Weighted clusters for a Kitaev–Heisenberg-type model on the hyperoctagon lattice, K = (−1, −1), J = −0.3

Spins 1/2 with Pauli matrices σ = (X, Y, Z) sit on the infinite hyperoctagon lattice (the cubic three-coordinated net (10,3)-a). Its 3D cell has twelve sites (A1 to A3, B1 to B9), and B6(0,0,−1) is B6 shifted by (0,0,−1) cells. Each cell's 18 bonds form two symmetry classes:
class 1, K₁ = −1: x-bonds A1–B2, A2–B6(0,0,−1), A3–B4(0,1,1); y-bonds A1–B1, A2–B7, A3–B8; z-bonds A1–B5, A2–B3, A3–B9 (making three-arm stars)
class 2, K₂ = −1: x-bonds B1–B3, B5–B8(−1,0,0), B7–B9; y-bonds B2–B9(−1,−1,0), B3–B4, B5–B6; z-bonds B1–B4(−1,0,0), B2–B7(0,−1,0), B6–B8 (making chains)
H = Σ K σᵞᵢσᵞⱼ + J Σ σᵢ·σⱼ counts each bond once, with J = −0.3. Here γ is the bond's own axis. Bound the ground-state energy per site, e.

Bounds are rounded outwards (lower ones down, upper ones up), and a tiny safety margin can shift even round values. Unless stated otherwise, gaps and percentages come from the printed numbers.

Let k₁, k₂ be the means of ⟨σᵞσᵞ⟩ over each class and c₁, c₂ those of ⟨σ·σ⟩ over each class. Then e = −0.75 k₁ − 0.75 k₂ − 0.225 c₁ − 0.225 c₂. A symmetry that permutes the bonds' axes permutes X, Y and Z with them, by a rotation that includes time reversal if the permutation is odd. One bond is diagonal in Bell states, with levels 1.9, 0.7, −1.3, −1.3. Term by term, e ≥ −(3/2) × 1.3 = −1.9500.

Any state bounds e from above. These repeat a unit along the given cell vectors, perhaps with commuting or disjoint gates on top, so that interval arithmetic can evaluate them on the infinite lattice.
optimized unit | repeated by | e ≤
twelve unentangled spins | (1,0,0) (0,1,0) (0,0,1) | −0.95 + 10⁻⁶
twelve spins with 18 commuting gates exp(−iθSᶻSᶻ), one a bond, in local axes | (1,0,0) (0,1,0) (0,0,1) | −1.0975
one 12-site cluster | (1,0,0) (0,1,0) (0,0,1) | −1.0779
one 12-site cluster joined by three 4-site gates | (1,0,0) (0,1,0) (0,0,1) | −1.1057

For Anderson's cluster bound, spread one cell's total couplings, −9 for k₁, −9 for k₂, −2.7 for c₁ and −2.7 for c₂, over the matching terms in a cluster, to make an operator W. Averaged over its symmetry copies, ⟨W⟩ = 12e in the ground state, so e ≥ λ/12 for its lowest eigenvalue λ. The weights can be tuned, and other terms added with weights that cancel over equivalent places, since neither changes that average. These are five of 35 clusters tried with tuned weights, each the best trade-off of bound and simplicity in its size range, except IV, picked as a weaker contrast:
I, B1 with its three neighbours and two further sites: B1, A1, B3, B4(−1,0,0), B2, B5
II, A1 with its three neighbours and four further sites: A1, B2, B1, B5, B3, B8(−1,0,0), B6, B4(−1,0,0)
III, B1 with its three neighbours and six further sites: B1, A1, B3, B4(−1,0,0), A2, A3(−1,−1,−1), B2, B5, B4, B3(−1,0,0)
IV, A1 with its three neighbours and six further sites: A1, B1, B2, B5, B3, B6, B4(−1,0,0), B7(0,−1,0), B8(−1,0,0), B9(−1,−1,0)
V, B1 with its three neighbours and eight further sites: B1, A1, B3, B4(−1,0,0), A2, A3(−1,−1,−1), B2, B5, B4, B3(−1,0,0), A2(−1,0,0), A3(0,−1,−1)

The table has certified lower bounds on e, with the number of free weights in brackets. The gap is from a row's best bound to the best trial state's energy, relative to that energy's magnitude, 1.1057.
cluster | sites | bonds by class | equal weights | tuned weights | added pair terms | added four-site terms | gap | seconds
I | 6 | 3+2 | −1.3153 | −1.2205 (2) | −1.1971 (8) | −1.1960 (15) | 8.2% | 0.2
II | 8 | 3+4 | −1.2676 | −1.1969 (4) | −1.1844 (22) | not run | 7.1% | 0.6
III | 10 | 5+4 | −1.2203 | −1.1734 (6) | −1.1465 (30) | not run | 3.7% | 3
IV | 10 | 3+6 | −1.1796 | none free | −1.1793 (1) | not run | 6.7% | 0.3
V | 12 | 7+4 | −1.2555 | −1.1720 (8) | −1.1438 (51) | not run | 3.4% | 24
On V, tuned weights close 56% of the gap from −1.2555 and added pair terms 19%.

Number the sites of III from 1 to 10. Each row's terms share its weight evenly.
for | terms | equal weight | mean in a ground state of that W | tuned weight
k₁ | 1–2 | −1.8 | 0.424 | −4
k₁ | 2–7, 2–8 | −3.6 | 0.619 | −2.8
k₁ | 3–5, 4–6 | −3.6 | 0.498 | −2.2
k₂ | 1–3, 1–4 | −4.5 | 0.388 | −6.9
k₂ | 3–9, 4–10 | −4.5 | 0.751 | −2.1
c₁ | 1–2 | −0.54 | 0.783 | −0.7
c₁ | 2–7, 2–8 | −1.08 | 0.925 | −1.1
c₁ | 3–5, 4–6 | −1.08 | 0.882 | −0.9
c₂ | 1–3, 1–4 | −1.35 | 0.829 | −1.7
c₂ | 3–9, 4–10 | −1.35 | 0.915 | −1
Equal weights let k₂ be 0.388 on 1–3 but 0.751 on the equivalent 3–9. Tuning gives these two terms the weights −3.5 and −1.1, and both means become 0.521 in a mixture of the tuned W's lowest states. With these rounded weights, interval Cholesky factorization proves W ≥ −14.0809, so e ≥ −1.1735. The table's −1.1734 comes from a separate certificate, with the weights tuned to seven decimals.

That optimum still tells apart operators that the lattice makes equivalent. Added terms equalize the sets (a), (b) and (c) in turn, each the best of up to four tried, using eight of the 24 further free weights.
set | added terms | mean just before its turn | weight
(a) | X₁X₇, Z₁Z₈ | 0.355 | 1.17
(a) | Y₁Y₇, Y₁Y₈ | 0.172 | −1.33
(a) | X₇X₈, Z₇Z₈ | 0.378 | 0.16
(b) | X₁X₂, Z₁Z₂ | 0.148 | −0.05
(b) | Y₂Y₇, Y₂Y₈ | 0.252 | 0.49
(b) | X₂X₈, Z₂Z₇ | 0.043 | −0.46
(b) | X₃X₅, Z₄Z₆ | 0.254 | 0.04
(b) | Y₃Y₅, Y₄Y₆ | 0.041 | −0.02
(c) | X₁X₉, Z₁Z₁₀ | 0.227 | −0.13
(c) | Y₁Y₉, Y₁Y₁₀ | 0.395 | 0.29
(c) | X₃X₄, Z₃Z₄ | 0.233 | −0.16
The ten earlier weights are now −3.37, −3.46, −2.17, −6.75, −2.25, −2.28, 0.26, −0.68, −2.16, −0.54. With this rounding, W ≥ −13.9225, so e ≥ −1.1603, a gain of 0.0132. With unrounded weights, the three steps bring 38%, 48% and 14% of the gain. The table's −1.1465 comes from a separate certificate, with all 30 free weights tuned to seven decimals.

The best lower bound is the table's entry for V with added pair terms, whose certificate isn't printed. So −1.1438 ≤ e ≤ −1.1057, which is 0.1557 to 0.1938 below the unentangled state's −0.95. Diagonalizing 12 sites with periods (1,0,0) (0,1,0) (0,0,1) gives an uncertified −1.1024, which the upper bound rules out for the infinite lattice.
uncertified mean | optimum of cluster V | best trial state | difference × coefficient in e
k₁ | 0.5214 | 0.4754 | 0.0345
k₂ | 0.5091 | 0.4729 | 0.0272
c₁ | 0.8268 | 0.8772 | −0.0113
c₂ | 0.8212 | 0.8761 | −0.0124
The last column adds up to 0.0380, which differs from cluster V's gap of 0.0381 owing to rounding.

Retuning cluster III, without added terms, at other values of J gives these bounds, beside its uncertified means:
J | e ≥ | k₁ | k₂ | c₁ | c₂
−0.9 | −1.9861 | 0.49 | 0.47 | 0.94 | 0.95
−0.7 | −1.7066 | 0.50 | 0.48 | 0.92 | 0.93
−0.5 | −1.4343 | 0.52 | 0.50 | 0.89 | 0.90
−0.1 | −0.9312 | 0.55 | 0.54 | 0.76 | 0.76
0.1 | −0.7681 | 0.55 | 0.54 | 0.33 | 0.29
0.5 | −0.7501 | 0.33 | 0.33 | −0.33 | −0.33
Used as a trial state at another J, the original ground state has energy e + (0.75 c₁ + 0.75 c₂)(J + 0.3), which can't be below that row's bound. Since e ≤ −1.1057, J = −0.1 gives 0.75 c₁ + 0.75 c₂ ≥ (−0.9312 + 1.1057)/0.2 ≥ 0.872 and J = −0.9 gives 0.75 c₁ + 0.75 c₂ ≤ (−1.9861 + 1.1057)/(−0.6) ≤ 1.468.